Sturmian bounds for Li₂He₂H₄¹³⁺ as a piece of the diamond lattice

Nuclei 1–8, of charges 3, 1, 3, 1, 1, 2, 1, 2, are fixed at (0,3,1), (1,2,0), (1,4,2), (2,1,1), (2,3,3), (3,0,0), (3,2,2) and (4,1,3), in units of 0.5/√3. An electron in ℝ³, at distances r₁, …, r₈ from them, has H = −½Δ − 3/r₁ − 1/r₂ − 3/r₃ − 1/r₄ − 1/r₅ − 2/r₆ − 1/r₇ − 2/r₈ in atomic units. We enclose its ground energy E.

Bounds are rounded outwards (lower ones down, upper ones up), and the ratios Mv/v up for E's lower bound and down for its upper one. Gaps and percentages of −E come from the printed bounds.

The point group C₂ makes the sites within {1,3}, {2,5}, {4,7} and {6,8} equivalent. The table gives the distances Rᵢⱼ, the potential of the other charges Zⱼ, and ⟨H⟩ (rounded up) in each nucleus's own 1s orbital. Distances, overlaps and matrices are shown rounded, but used unrounded.
site | to 1 | to 2 | to 3 | to 4 | to 5 | to 6 | to 7 | to 8 | Σ Zⱼ/Rᵢⱼ | 1s energy
1 | 0 | 0.5 | 0.5 | 0.816 | 0.816 | 1.26 | 0.957 | 1.41 | 14.5 | −17.9
2 | 0.5 | 0 | 0.816 | 0.5 | 0.957 | 0.816 | 0.816 | 1.26 | 18.0 | −10.8
4 | 0.816 | 0.5 | 0.957 | 0 | 0.816 | 0.5 | 0.5 | 0.816 | 18.5 | −11.0
6 | 1.26 | 0.816 | 1.41 | 0.5 | 1.26 | 0 | 0.816 | 0.957 | 11.8 | −12.8
Site 1 gives E ≤ −17.9, and merging all 14 units of charge gives E ≥ −98.

In the inner product of −½Δ + k²/2, k/rᵢ = Σₙ Pᵢₙ/n, where Pᵢₙ projects on the n² Sturmians of shell n about site i (hydrogen orbitals, all with exponent k). So H ≥ −k²/2 exactly when K = Σ ZᵢPᵢₙ/n is at most k (Birman–Schwinger). Past shell N, replacing 1/n by 1/(N+1) raises K and gives a lower bound on E, while replacing it by 0 gives an upper bound. As Σₙ Pᵢₙ = 1, either leaves a finite matrix.

For N = 1, K ≤ 7 + ½Σ ZᵢPᵢ₁, and that sum's nonzero eigenvalues are those of Mᵢⱼ = S(Rᵢⱼ)Zⱼ, with the overlap S(R) = (1+kR)e^(−kR). For a positive v, the top one lies between the least and greatest (Mv)ᵢ/vᵢ (Collatz–Wielandt). At k = 8.7, S(0.5) = 0.069, S(0.816) = 0.0067, S(0.957) = 0.0023 and the rest are under 0.0005. Here are M, with its columns summed over equivalent sites, and a v:
M | 1,3 | 2,5 | 4,7 | 6,8 | v | Mv/v
1 | 3.207 | 0.076 | 0.009 | 0.001 | 1 | 3.293
2 | 0.227 | 1.002 | 0.076 | 0.014 | 1 | 1.319
4 | 0.027 | 0.076 | 1.069 | 0.151 | 1 | 1.323
6 | 0.001 | 0.007 | 0.076 | 2.005 | 1 | 2.088
So K ≤ 7 + 3.293/2 ≤ 8.7, and E ≥ −37.845.
For the upper bound, K ≥ Σ ZᵢPᵢ₁. At k = 4.3, S(0.5) = 0.367, S(0.816) = 0.135, S(0.957) = 0.083, S(1.26) = 0.029 and S(1.41) = 0.016. Here are M, with its columns summed over equivalent sites, and a v:
M | 1,3 | 2,5 | 4,7 | 6,8 | v | Mv/v
1 | 4.101 | 0.502 | 0.218 | 0.090 | 4 | 4.406
2 | 1.505 | 1.083 | 0.502 | 0.327 | 2 | 4.344
4 | 0.654 | 0.502 | 1.367 | 1.003 | 1 | 4.987
6 | 0.134 | 0.163 | 0.502 | 2.167 | 0 | –
So K reaches 4.344 ≥ 4.3, and E ≤ −9.245.

More shells, with k tuned, give these bounds in interval arithmetic. Only functions invariant under C₂ are needed, as the ground state is positive.
N | functions | tail 14/(N+1) | lower | upper | gap/(−E) | time
1 | 4 | 7 | −37.1 | −9.6 | 136% | 20 ms
2 | 20 | 14/3 | −25.3 | −13.9 | 56% | 10 ms
3 | 56 | 7/2 | −22.1 | −16.9 | 26% | 20 ms
4 | 120 | 14/5 | −21.0 | −18.5 | 12% | 30 ms
6 | 364 | 2 | −20.43 | −19.87 | 2.8% | 0.1 s
8 | 816 | 14/9 | −20.33 | −20.12 | 1.0% | 0.5 s
10 | 1540 | 14/11 | −20.297 | −20.199 | 0.49% | 2.2 s
From N = 6 to 10 the gap falls like N^−3.4. The upper bound passes site 1's −17.9 by N = 4. An uncertified Ritz calculation in 416 Gaussians gives −20.262.

A cut only misprices the weight beyond it. Here, uncertified, are the N = 10 trial state's weights ⟨Pᵢₙ⟩ in percent, the Gaussians' ⟨1/rᵢ⟩ = −∂E/∂Zᵢ, and the same derivative of the N = 2 lower bound.
site | n=1 | 2 | 3 | 4 | 5 | 6 | 7 | n>7 | ⟨1/rᵢ⟩ | at N=2
1 | 41.2 | 36.7 | 16.9 | 3.1 | 1.0 | 0.4 | 0.2 | 0.5 | 2.77 | 4.30
2 | 9.9 | 31.7 | 36.6 | 14.7 | 3.2 | 1.4 | 0.7 | 1.8 | 1.76 | 2.23
4 | 5.0 | 17.6 | 32.4 | 27.9 | 9.3 | 3.1 | 1.6 | 3.1 | 1.41 | 2.03
6 | 0.4 | 2.5 | 9.4 | 21.4 | 28.1 | 19.4 | 7.4 | 11.4 | 0.869 | 1.98
So ⟨−½Δ⟩ ≈ −20.26 + 6×2.77 + 2×1.76 + 2×1.41 + 4×0.869 ≈ 6.2. Cutting only some sites from 8 shells to 2 drops the lower bound from −20.33 to −23.00 for {6,8} (13% of −E), −20.86 for {4,7} (2.6%), −20.58 for {2,5} (1.2%) and −20.56 for {1,3} (1.1%).

Taking one nucleus away, with the others fixed, releases its repulsion less the rise in E:
removed | N | new E | repulsion lost | net energy released
1 | 7 | [−14.34, −14.22] | [43.492, 43.493] | [37.41, 37.64]
2 | 7 | [−18.69, −18.36] | [17.982, 17.983] | [16.04, 16.48]
4 | 7 | [−19.01, −18.67] | [18.481, 18.482] | [16.85, 17.30]
6 | 7 | [−18.65, −18.42] | [23.677, 23.678] | [21.80, 22.13]
Losing nucleus 1 provably releases most among these.